A one-dimensional mixture of one Bose gas and one Fermi gas with contact repulsion

Spinless particles fill an infinite line, with ħ = 1, total density 1 and pair potentials λc δ(x − x′). We bound the ground-state energy per particle, E, at λ = 0.05, 0.2, 0.5 and 2.

Species | Density | Mass | c with A | c with B
A (boson) | 0.1 | 1 | 4 | 2
B (fermion) | 0.9 | 1 | 2 | –

Bounds on E and e(γ) are rounded outwards (lower ones down, upper ones up). Gaps come from the printed numbers.

A Lieb–Liniger gas of density n, inverse mass μ and coupling g has the energy density μn³e(γ)/2, with γ = g/(μn). Here e rises from γ at weak coupling to π²/3, and is enclosed from its integral equation, at the unrounded γ. The lowest state of any symmetry is bosonic, so this is a lower bound for any set of species that share μ and g. Split H into such pieces, where the μ's of those that hold a species add to at most its 1/mass, and the g's of those that hold a pair to at most its λc. The pieces' energies add to a lower bound. Like fermions never meet, so their coupling counts as ∞.

λ | Piece | n | μ | g | γ | e(γ) ≥ | Energy
0.05 | AB | 1 | 0.0042 | 0.1 | 23.8 | 2.8031 | 0.00589
0.05 | A | 0.1 | 0.9958 | 0.1 | 1.00 | 0.64120 | 0.00032
0.05 | B | 0.9 | 0.9958 | ∞ | ∞ | 3.2898 | 1.19410
So E ≥ 1.2003.
0.2 | AB | 1 | 0.017 | 0.4 | 23.5 | 2.7980 | 0.02378
0.2 | A | 0.1 | 0.983 | 0.4 | 4.07 | 1.5985 | 0.00079
0.2 | B | 0.9 | 0.983 | ∞ | ∞ | 3.2898 | 1.17875
So E ≥ 1.2033.
0.5 | AB | 1 | 0.042 | 1 | 23.8 | 2.803 | 0.0589
0.5 | A | 0.1 | 0.958 | 1 | 10.4 | 2.340 | 0.0011
0.5 | B | 0.9 | 0.958 | ∞ | ∞ | 3.289 | 1.1485
So E ≥ 1.208.
2 | AB | 1 | 0.17 | 4 | 23.5 | 2.798 | 0.2378
2 | A | 0.1 | 0.83 | 4 | 48.2 | 3.033 | 0.0013
2 | B | 0.9 | 0.83 | ∞ | ∞ | 3.289 | 0.9950
So E ≥ 1.234.

From above, a group of species shares one Lieb–Liniger wavefunction, with μ averaged over its particles and g over its pairs. Groups that overlap are independent, and add the mean field λc n n′ for each two of their species.

λ | Group | n | μ | g | γ | e(γ) ≤ | Energy
0.05 | A | 0.1 | 1 | 0.2 | 2.00 | 1.0504 | 0.00053
0.05 | B | 0.9 | 1 | ∞ | ∞ | 3.2899 | 1.19917
Mean field adds 0.00900, so E ≤ 1.2087.
0.2 | A | 0.1 | 1 | 0.8 | 8.00 | 2.147 | 0.00107
0.2 | B | 0.9 | 1 | ∞ | ∞ | 3.290 | 1.19921
Mean field adds 0.03600, so E ≤ 1.2363.
0.5 | A | 0.1 | 1 | 2 | 20.0 | 2.725 | 0.0014
0.5 | B | 0.9 | 1 | ∞ | ∞ | 3.290 | 1.1992
Mean field adds 0.0900, so E ≤ 1.291.
2 | A | 0.1 | 1 | 8 | 80.0 | 3.132 | 0.0016
2 | B | 0.9 | 1 | ∞ | ∞ | 3.290 | 1.1992
Mean field adds 0.3600, so E ≤ 1.561.

Method | λ = 0.05 | λ = 0.2 | λ = 0.5 | λ = 2
E ≥, pieces of one species (0.02 s per λ) | 1.1996 | 1.2002 | 1.200 | 1.200
E ≥, pieces of up to two species (0.02 s) | 1.2003 | 1.2033 | 1.208 | 1.234
E ≤, all independent | 1.2087 | 1.2363 | 1.291 | 1.561
E ≤, one group | 1.6450 | 1.6450 | 1.645 | 1.645
E ≤, all apart | 1.2945 | 1.3793 | 1.457 | 1.571
E ≤, best grouping | 1.2087 | 1.2363 | 1.291 | 1.561
best gap/upper bound | 0.69% | 2.7% | 6.4% | 21%